A two-dimensional donor in a lens-shaped cavity and an electric field

Hard parabolas keep an electron to r + z < 8 and r − z < 12, with H = −½∇² − 1/r + 0.05z, in effective atomic units. Enclose E, the lowest level that is odd in y, in the continuum (y, z) plane.

Bounds are rounded outwards (lower ones down, upper ones up), as are the least and greatest ratios before they are added. Gaps come from the printed numbers.

The cavity runs from z = −6 to 4, so the free atom gives E ≥ −2/9 − 0.3.

With ξ = r + z, η = r − z and ψ = y f(ξ)g(η), r(H − ε)ψ/ψ = α(ξ) + β(η) − 1, where
  αf = −ξf″ − 1.5f′ + (0.0125ξ² − ½εξ)f,
  βg = −ηg″ − 1.5g′ + (−0.0125η² − ½εη)g.
For positive f and g that vanish at the wall, min α + min β ≥ 1 proves E ≥ ε, and max α + max β ≤ 1 proves E ≤ ε, since (H − ε)ψ/ψ then has one sign (Barta). Put ξ = 8t in f and η = 12t in g, with derivatives in t from now on. When a quotient's numerator and denominator are expanded in t^j(1 − t)^(n − j), it is a weighted mean of the ratios of their coefficients.

At ε = −0.3:
  αf = −0.125t f″ − 0.1875f′ + (1.2t + 0.8t²)f, and a finite α needs f″(1) = −(3/2)f′(1),
  f = (1 − t)(26 − 56t + 55t² − 27t³ + 6t⁴) = 26 − 82t + 111t² − 82t³ + 33t⁴ − 6t⁵,
  α = (15.375 − 22.8t + 7.225t² + 0.575t³ + 11.6t⁴ − 14.4t⁵ + 4.8t⁶)/(26 − 56t + 55t² − 27t³ + 6t⁴),
  with ratios 15.375/26 ≈ 0.5913, 69.45/100 ≈ 0.6945, 123.85/165 ≈ 0.7506, 108.975/153 ≈ 0.7123, 59.3/85 ≈ 0.6976, 17.675/27 ≈ 0.6546, 2.375/4 ≈ 0.5938.
  12βg = −t g″ − 1.5g′ + (21.6t − 21.6t²)g, and a finite β needs g″(1) = −(3/2)g′(1),
  g = (1 − t)(14 − 32t + 47t² − 38t³ + 16t⁴ − 3t⁵) = 14 − 46t + 79t² − 85t³ + 54t⁴ − 19t⁵ + 3t⁶,
  β = (69 − 23.6t − 427.1t² + 1300.9t³ − 1719t⁴ + 1166.4t⁵ − 410.4t⁶ + 64.8t⁷)/[12(14 − 32t + 47t² − 38t³ + 16t⁴ − 3t⁵)],
  with ratios 69/168 ≈ 0.4107, 459.4/792 ≈ 0.5801, 880.3/1788 ≈ 0.4923, 1226.4/2484 ≈ 0.4937, 1156.6/2208 ≈ 0.5238, 638.8/1212 ≈ 0.5271, 174.9/372 ≈ 0.4702, 21/48 ≈ 0.4375.
Since 0.591 + 0.410 > 1, E ≥ −0.3.

At ε = −0.1:
  αf = −0.125t f″ − 0.1875f′ + (0.4t + 0.8t²)f,
  f = (1 − t)(16 − 24t + 15t² − 3t³) = 16 − 40t + 39t² − 18t³ + 3t⁴,
  α = (7.5 − 10.475t + 9.95t² − 13.2t³ + 10.8t⁴ − 2.4t⁵)/(16 − 24t + 15t² − 3t³),
  with ratios 7.5/16 ≈ 0.4688, 27.025/56 ≈ 0.4826, 43.05/79 ≈ 0.5449, 28.8/58 ≈ 0.4966, 9.85/23 ≈ 0.4283, 2.175/4 ≈ 0.5438.
  βg = −(1/12)t g″ − 0.125g′ + (0.6t − 1.8t²)g,
  g = (1 − t)(7 − 3t) = 7 − 10t + 3t²,
  β = (1.25 + 4.2t − 14.4t² + 5.4t³)/(7 − 3t),
  with ratios 1.25/7 ≈ 0.1786, 7.95/18 ≈ 0.4417, −2.25/15 ≈ −0.1500, −3.55/4 ≈ −0.8875.
Since 0.545 + 0.442 < 1, E ≤ −0.1.

Polynomials fitted to flatten α and β do better, and are checked exactly. Numerical solutions guide the fits and each ε. The ranges are taken at ε ≈ E, and gaps are relative to the free level's binding 2/9. Degrees 2, 3 and 4 gave no enclosure.
degree | range of α | range of β | lower | upper | relative gap | seconds
6 | 0.0012 | 0.014 | −0.2420 | −0.2347 | 0.033 | 0.2
8 | 3.8e-5 | 5.3e-4 | −0.23763 | −0.23737 | 0.0012 | 0.1
11 | 1.8e-8 | 2.9e-6 | −0.2374927 | −0.2374913 | 6.3e-6 | 0.1
15 | 3.6e-12 | 1.1e-9 | −0.23749201982 | −0.23749201932 | 2.3e-9 | 0.2
α and β approach the separation constants 0.6030 and 0.3970 (uncertified).

Varying the coefficient of z:
coefficient of z | lower | upper
−0.05 | −0.20021 | −0.20020
0 | −0.20320 | −0.20319
0.05 | −0.23750 | −0.23749
0.1 | −0.31696 | −0.31695
E is concave in that coefficient, so at 0.05 the chords give −1.59 ≤ ⟨z⟩ ≤ −0.68.